TM gap above band 4 of a rectangular photonic crystal of round rods, with plane group p2gg

Light in the plane of an infinite crystal obeys −∇²E = (2πν)² εE, for the field perpendicular to the plane, where ν is 1 over the vacuum wavelength. The cell is spanned by perpendicular vectors of lengths 1 and 1.25. With centres in fractional coordinates, ε = 16 in discs of radius 0.1 centred at (0.15, 0.85), (0.35, 0.35), (0.65, 0.65) and (0.85, 0.15); ε = 16 in discs of radius 0.08 centred at (0, 1/2) and (1/2, 0); and ε = 1 elsewhere. Bound max ν₄(k) and min ν₅(k) over the Brillouin zone.

Bounds, including that on |k|, are rounded outwards (lower ones down, upper ones up). So are the percentages that bound gap/midgap, which come from the printed bounds on ν.

Wave vectors are listed in the reciprocal basis, so exp(2πi G·r) is periodic for integers G = (h, j), and |G|² = h² + 0.64j². The discs fill f = 4×π×0.1²/1.25 ≈ 0.10053 and 2×π×0.08²/1.25 ≈ 0.03217 of the cell. So ε has mean 2.991 and Fourier coefficients 15 × Σ f F S, where F = 2J₁(x)/x at x = 2π|G| × radius, and S is the mean of exp(−2πi G·r) over the centres. These are the first few, with each entry calculated from unrounded values:

G | G² | x | F | S | coefficient
(0, 1) | 0.64 | 0.50, 0.40 | 0.969, 0.980 | 0, 0 | 0
(1, 0) | 1 | 0.63, 0.50 | 0.951, 0.969 | 0, 0 | 0
(1, 1) | 1.64 | 0.80, 0.64 | 0.921, 0.949 | 0.345, −1 | 0.022
(0, 2) | 2.56 | 1.01, 0.80 | 0.879, 0.921 | −0.309, 1 | 0.035
(1, 2) | 3.56 | 1.19, 0.95 | 0.834, 0.892 | 0.769, 0 | 0.968
(2, 0) | 4 | 1.26, 1.01 | 0.815, 0.879 | −0.309, 1 | 0.044
(2, 1) | 4.64 | 1.35, 1.08 | 0.788, 0.860 | 0.769, 0 | 0.914

Write [g] for a function's matrix in the kept plane waves. Ritz's method, with [ε], gives upper bounds. By Cauchy–Schwarz, multiplication by a positive g is at least the operator that is [1/g]⁻¹ on those waves and 0 on the rest. Apply that to g = c − ε, with a constant c > 16. The omitted waves then decouple and see ε = c. So replacing [ε] by c − [1/g]⁻¹ gives lower bounds, so long as each omitted wave has |k + G|² ≥ cν².

Symmetry and time reversal leave 1/4 of the zone, a quadrilateral with corners Γ = (0, 0), Y = (0, 1/2), X = (1/2, 0) and S = (1/2, 1/2). There |k| ≤ 0.6404, so c = (least omitted |G| − 0.6404)²/0.56², rounded down, serves up to ν = 0.56. Where a coarse search puts the edges:

waves | next G² | c | ν₄ at (0, 3/8) | ν₅ at Γ | time
15 | 4 | 5.89 | ≤ 0.497, no lower bound | ≤ 0.536, no lower bound | 3 ms
47 | 11.56 | 24.2 | [0.419, 0.457] | [0.422, 0.494] | 8 ms
133 | 35.24 | 89.4 | [0.4472, 0.4514] | [0.4747, 0.4802] | 27 ms
353 | 89.96 | 249 | [0.45008, 0.45097] | [0.4781, 0.4795] | 0.3 s

With 353 waves, the symmetry points and corners have:

k | vacuum ν² | ν₄ | ν₅
Γ | 0, 16/25 (×2), 1 (×2) | [0.449, 0.451] | [0.478, 0.480]
Y | 4/25 (×2), 29/25 (×4) | [0.449, 0.450] | [0.516, 0.519]
X | 1/4 (×2), 0.89 (×4) | [0.418, 0.420] | [0.507, 0.509]
S | 0.41 (×4), 1.69 (×4) | [0.342, 0.344] | [0.525, 0.528]

The quadratic form is convex in k. So on a triangle, the top Ritz value in the centre's four lowest states is greatest at a corner, and bounds ν₄ from above. Five triangles give ν₄ ≤ 0.4808, as the worst cell keeps the better bound that the same test gave on a larger cell, from which it was cut:

corners | its ν there | bound kept from a larger cell
Γ, Y, (1/4, 1/4) | 0.4606, 0.4686, 0.4434 | –
Γ, (1/4, 0), (1/4, 1/4) | 0.4707, 0.4161, 0.4545 | –
(1/4, 0), X, (1/4, 1/4) | 0.4212, 0.4399, 0.4396 | –
(1/4, 1/4), Y, S | 0.4401, 0.4928, 0.3766 | 0.4808 on Γ, Y, S
(1/4, 1/4), X, S | 0.4429, 0.4553, 0.3693 | –

For ν₅, take the lower-bound form, replace it by its tangent in k at the centre, and add a large penalty, of rank four, on its own four lowest states there. The least eigenvalue is then at most ν₅², and concave in k, so it's least at a corner. Five triangles give ν₅ ≥ 0.4553:

corners | its ν there
Γ, Y, (1/4, 1/4) | 0.4553, 0.5018, 0.4957
Γ, (1/4, 0), (1/4, 1/4) | 0.4624, 0.4936, 0.4945
(1/4, 0), X, (1/4, 1/4) | 0.4926, 0.4933, 0.4981
(1/4, 1/4), Y, S | 0.5016, 0.4941, 0.5099
(1/4, 1/4), X, S | 0.5003, 0.4857, 0.5141

Now bisect the worst cell repeatedly, each half keeping its parent's bound if that is better.

triangles | max ν₄ ≤ | min ν₅ ≥ | gap/midgap ≥ | time
2 + 2 | 0.4983 | 0.4327 | not proved | 0.1 s
5 + 5 | 0.4808 | 0.4553 | not proved | 0.4 s
20 + 20 | 0.4558 | 0.4777 | 4.6% | 1.8 s
80 + 80 | 0.4512 | 0.4781 | 5.7% | 7.3 s
240 + 80 | 0.4511 | 0.4781 | 5.8% | 11 s

So 0.4511 < ν < 0.4781 has no TM mode. Conversely ν₄ ≥ 0.45008 at (0, 3/8) and ν₅ ≤ 0.4795 at Γ, which encloses both edges and limits the ratio to 6.4%. Before rounding, the cutoff's uncertainty in those two levels makes up nearly all of the enclosures' combined width. The Ritz states of ν₄ at (0, 1/4) and ν₅ at Γ hold 92% and 87% of their electric energy where ε = 16.

TE modes fill this gap: band 2 runs from below 0.356 at Y to above 0.559 at Γ.

With 147 waves and other sizes:

radius | max ν₄ | min ν₅
0.085, 0.065 | [0.489, 0.499] | [0.531, 0.543]
0.095, 0.075 | [0.458, 0.466] | [0.490, 0.499]
0.105, 0.085 | [0.431, 0.440] | [0.456, 0.463]
0.115, 0.095 | [0.409, 0.417] | [0.427, 0.434]